Enclosing the natural occupation numbers of isocytosine

Isocytosine, C₄H₅N₃O, has the SMILES Nc1nccc(=O)[nH]1, whose order numbers its heavy atoms. It is held planar, with these (y, z) in Å: N1 (−0.98, 2.07), C2 (−0.28, 0.91), N3 (1.04, 0.95), C4 (1.67, −0.25), C5 (1.06, −1.48), C6 (−0.38, −1.56), O7 (−1.10, −2.55), N8 (−0.98, −0.27), H on N1 (−1.99, 2.11), H on N1 (−0.46, 2.93). The other hydrogens lie on the outer bisectors, with C–H = 1.09 Å and N–H = 1.01 Å. Ĥ is the Coulomb Hamiltonian of 10 π electrons (48 more are frozen) in 8 orbitals: π₁² π₂² π₃² π₄² π₅² of Hartree–Fock (RHF) in cc-pVDZ, and the 3 virtual π combinations closest to the STO-3G space. Its rounded integrals define a finite-basis problem, not the continuum one. Energies are in mEh, with totals counted from E(RHF) = −392.650 Eh. The Fock levels are π₁ −635 (30% on N8), π₂ −538 (30% on O7), π₃ −460 (31% on N3), π₄ −431 (46% on N8), π₅ −316 (41% on C5), π₆ 199 (36% on C4), π₇ 255 (30% on C2) and π₈ 425. Percentages are uncertified weights of orbitals on atoms and, below, of vectors in excitations i → a of the RHF determinant (only the largest are listed).

ψ is the lowest of 1176 ¹A′ states (in Cs), and n₁ ≥ … ≥ n₈ are the eigenvalues of its spin-summed one-electron density matrix. Given sharp floors L under its energy and β under the next level, bound them from the energies E and occupations of trial states φ: the normalized Møller–Plesset wavefunctions through a given order. Bounds are rounded outwards. Widths are taken from the printed bounds; other table entries, intermediate steps and diagnostics use unrounded values.

As an exception, sums of occupations come from their rounded bounds. The margin (±) from Weyl's inequality is rounded up.

The second ¹A′ level (74% π₅ → π₆), rounded down, is β = 201. A verified Cholesky factorization of Ĥ − β plus a rank-one term proves that only ψ lies below it (this step needs the whole matrix, and is not timed below). A converged Temple bound gives L ≈ −59.3793. By Eckart, the angle between φ and ψ has sin²θ ≤ (E − L)/(β − L). Half of any orbital's occupation is a probability, sin²α, and no measurement separates two states by more than their angle, so α moves by at most θ. By min–max this holds for each n_k.

Order 2 lies 2.9164 above L, so θ ≤ arcsin √(2.9164/260.379) ≈ 0.1061. Its n₆ = 0.0386 has α = 0.1395, so ψ's lies between 2 sin²(0.1395 − θ) and 2 sin²(0.1395 + θ), in [0.002, 0.119]. Its n₅ = 1.9648 has α = 1.4377, so ψ's lies between 2 sin²(1.4377 − θ) and 2 sin²(1.4377 + θ), in [1.887, 1.999]. Weyl's inequality with the trace distance gives only n₆ = 0.0386 ± 0.212, which does not even prove it positive. The last column divides by the uncertified true n₆ = 0.0581.
φ | dimension | ms to find φ | E − L | θ ≤ | true θ (uncertified) | n₅ of φ | of ψ | n₆ of φ | of ψ | width/n₆
RHF | 1 | <0.1 | 59.4 | 0.498 | 0.27 | 2 | [1.543, 2] | 0 | [0, 0.457] | 7.9
order 1 | 136 | 1 | 10.7 | 0.205 | 0.13 | 1.9802 | [1.820, 2] | 0.0224 | [0, 0.187] | 3.2
order 2 | 901 | 2 | 2.92 | 0.107 | 0.074 | 1.9648 | [1.887, 1.999] | 0.0386 | [0.002, 0.119] | 2.0
order 3 | 1176 | 3 | 0.852 | 0.0573 | 0.041 | 1.9558 | [1.915, 1.984] | 0.0476 | [0.019, 0.089] | 1.2
order 4 | 1176 | 3 | 0.253 | 0.0313 | 0.022 | 1.9506 | [1.929, 1.969] | 0.0526 | [0.034, 0.075] | 0.71
order 6 | 1176 | 5 | 0.0224 | 0.00928 | 0.0064 | 1.9461 | [1.939, 1.952] | 0.0567 | [0.050, 0.064] | 0.24
order 8 | 1176 | 6 | 0.00186 | 0.00268 | 0.0018 | 1.9448 | [1.9430, 1.9466] | 0.0578 | [0.0560, 0.0597] | 0.064

With order 8's θ ≤ 0.00268:
occupation | φ's natural orbital | in φ | α | in ψ
n₁ | 34% π₂ | 1.9962 | 1.5273 | [1.99573, 1.99667]
n₂ | 63% π₁ | 1.9897 | 1.4991 | [1.9889, 1.9905]
n₃ | 57% π₃ | 1.9688 | 1.4456 | [1.9674, 1.9702]
n₄ | 45% π₄ | 1.9664 | 1.4409 | [1.9650, 1.9678]
n₅ | 79% π₅ | 1.9448 | 1.4039 | [1.9430, 1.9466]
n₆ | 83% π₆ | 0.0578 | 0.1708 | [0.0560, 0.0597]
n₇ | 88% π₇ | 0.0469 | 0.1537 | [0.0452, 0.0486]
n₈ | 89% π₈ | 0.0293 | 0.1214 | [0.0280, 0.0307]

The weak occupations, from n₆ on, add up to [0.1292, 0.1390], while 10 less the others gives [0.128, 0.140]. Between 0.02 and 1.98, a common rule for choosing active orbitals, lie n₃ to n₈, and provably no others. Lowering L by 0.1 would widen n₆ to [0.045, 0.072], by 1 to [0.023, 0.107] and by 10 to [0, 0.254].

Varying C6–O7 (moving its two sides rigidly), with new orbitals, order 8 gives:
C6–O7 | E − L | β − L | θ ≤ | n₅ of φ | of ψ | n₆ of φ | of ψ
1.10 Å | 0.00144 | 273 | 0.00230 | 1.9451 (π₅) | [1.9435, 1.9466] | 0.0562 (π₆) | [0.0546, 0.0577]
1.22 Å | 0.00186 | 260 | 0.00268 | 1.9448 (π₅) | [1.9430, 1.9466] | 0.0578 (π₆) | [0.0560, 0.0597]
1.30 Å | 0.00213 | 251 | 0.00292 | 1.9450 (π₅) | [1.9430, 1.9469] | 0.0587 (π₆) | [0.0567, 0.0607]
1.50 Å | 0.00228 | 228 | 0.00317 | 1.9454 (π₅) | [1.9432, 1.9475] | 0.0552 (π₆) | [0.0530, 0.0573]